A Peierls distortion of the Hubbard model on the chain at n = 1

Spin-½ electrons move on an infinite one-dimensional lattice with sites A and B in each cell. Each cell's bonds, with the far end's cell offset in brackets, are A–B, B–A(1). Each site has two bonds.

  H = −Σ_bonds t T_ij + Σ_sites (U/2) q_i²,

with T_ij = Σ_σ (c†_iσ c_jσ + h.c.) and q_i = n_i − 1. Here t = 1 and U = 5. There is n = 1 electron per site, and e is the ground-state energy per site. A static distortion multiplies t by 1 + u on A–B, and by 1 − u on B–A(1), at an elastic cost Ku² per site, with |u| ≤ 1. For which K does the minimum of Φ = e(u) + Ku² provably lie at u ≠ 0, and where?

Bounds on e, Φ and |u| are rounded outwards (lower ones down, upper ones up), and the limits on K down. Gaps come from the printed numbers.

Lower bounds come from Anderson's argument. In a symmetry-averaged state equivalent terms have equal means, so one cell of H has the same mean as any cluster operator h with the same total coefficient for each type of term. That mean is at least the lowest level of h over all particle numbers. All sites are equivalent. At u ≠ 0 only the symmetries that keep the distortion count, so some types split. The coefficients are optimized on the sites A0 B0 A1 B1, and then on A0 B0 A1 B1 A2 B2 A3 B3, there with T_ij and S_i·S_j allowed on further pairs (S_i the spin at i), in 7 s a point. Sites are named by position, so B1 is site B of cell 1. Upper bounds are from matrix-product states of bond dimension up to 56. The gap between the two is given relative to the energy 0.4864 that the undistorted trial state gains over uncorrelated sites, filled at random so as to minimize just the on-site terms. These have energy 0.

At u = 0, with sites numbered from 1 as listed, the coefficients on four sites round to
  h = −(T_12 + T_34)/2 − T_23 + 0.38(q_1² + q_4²)/2 + 4.62(q_2² + q_3²)/2.
With 0, 1, 2, … electrons the lowest levels are about 5.00, 1.61, −0.59, −0.91, −1.148, −0.91, −0.59, 1.61, 5.00. The proved minimum gives e ≥ −1.1485/2 ≥ −0.5743.

At u = 0.5, the coefficients on four sites round to
  h = −1.5(T_12 + T_34)/2 − 0.5 T_23 + 0.79(q_1² + q_4²)/2 + 4.21(q_2² + q_3²)/2.
The levels are about 5.00, 2.16, −0.01, −0.81, −1.491, −0.81, −0.01, 2.16, 5.00. The proved minimum gives e ≥ −1.4907/2 ≥ −0.7454.

The table's other lower bounds, including all those on 8 sites, come from separate certificates that are not shown. Unless stated otherwise, what follows uses the better lower bound in each row.
u | lower bound, 4 sites | lower bound, 8 sites | upper bound | gap
0 | −0.5743 | −0.4993 | −0.4864 | 2.7%
0.1 | −0.5826 | −0.5164 | – | –
0.2 | −0.6066 | −0.5554 | −0.5533 | 0.43%
0.3 | −0.6434 | −0.6057 | −0.6047 | 0.21%
0.4 | −0.6903 | −0.6635 | −0.6629 | 0.12%
0.5 | −0.7454 | −0.7271 | −0.7268 | 0.062%
0.6 | −0.8072 | −0.7957 | −0.7955 | 0.041%
0.8 | −0.9480 | −0.9451 | −0.9450 | 0.021%
1 | −1.1085 | −1.1085 | – | –

The lattice distorts if some trial state has Φ below the lower bound at u = 0:
  u = 0.2: (−0.4993 + 0.5533)/0.2² proves it for K < 1.350
  u = 0.3: (−0.4993 + 0.6047)/0.3² proves it for K < 1.171
  u = 0.4: (−0.4993 + 0.6629)/0.4² proves it for K < 1.022
  u = 0.5: (−0.4993 + 0.7268)/0.5² proves it for K < 0.910
  u = 0.6: (−0.4993 + 0.7955)/0.6² proves it for K < 0.822
  u = 0.8: (−0.4993 + 0.9450)/0.8² proves it for K < 0.696
So u ≠ 0 for every K < 1.350. The bound from four sites would reach K < 0.614. If the trial energy at u = 0 were exact, the limit would be 1.672.

A symmetry reverses u, and e is concave in u since H is linear in it. So between grid points e lies above the chords of the lower bounds. At K = 1.1 the best trial state has Φ ≤ −0.5533 + 1.1 × 0.2² ≤ −0.5093.
range of u | slope of the chord | Φ is at least | verdict
0 to 0.1 | −0.171 | −0.5060 | excluded
0.1 to 0.2 | −0.39 | −0.5120 | possible
0.2 to 0.3 | −0.503 | −0.5124 | possible
0.3 to 0.4 | −0.578 | −0.5067 | excluded
0.4 to 0.5 | −0.636 | −0.4875 | excluded
0.5 to 0.6 | −0.686 | −0.4521 | excluded
0.6 to 0.8 | −0.747 | −0.3997 | excluded
0.8 to 1 | −0.817 | −0.2411 | excluded
Solving for the crossings, and rounding outwards, leaves 0.12 ≤ |u| ≤ 0.29.

At K = 0.74, u = 0.4 gives Φ ≤ −0.5445, which leaves 0.36 ≤ |u| ≤ 0.48. At K = 2, u = 0 gives Φ ≤ −0.4864, which leaves |u| ≤ 0.17. At K = 7, u = 0 gives Φ ≤ −0.4864, which leaves |u| ≤ 0.06.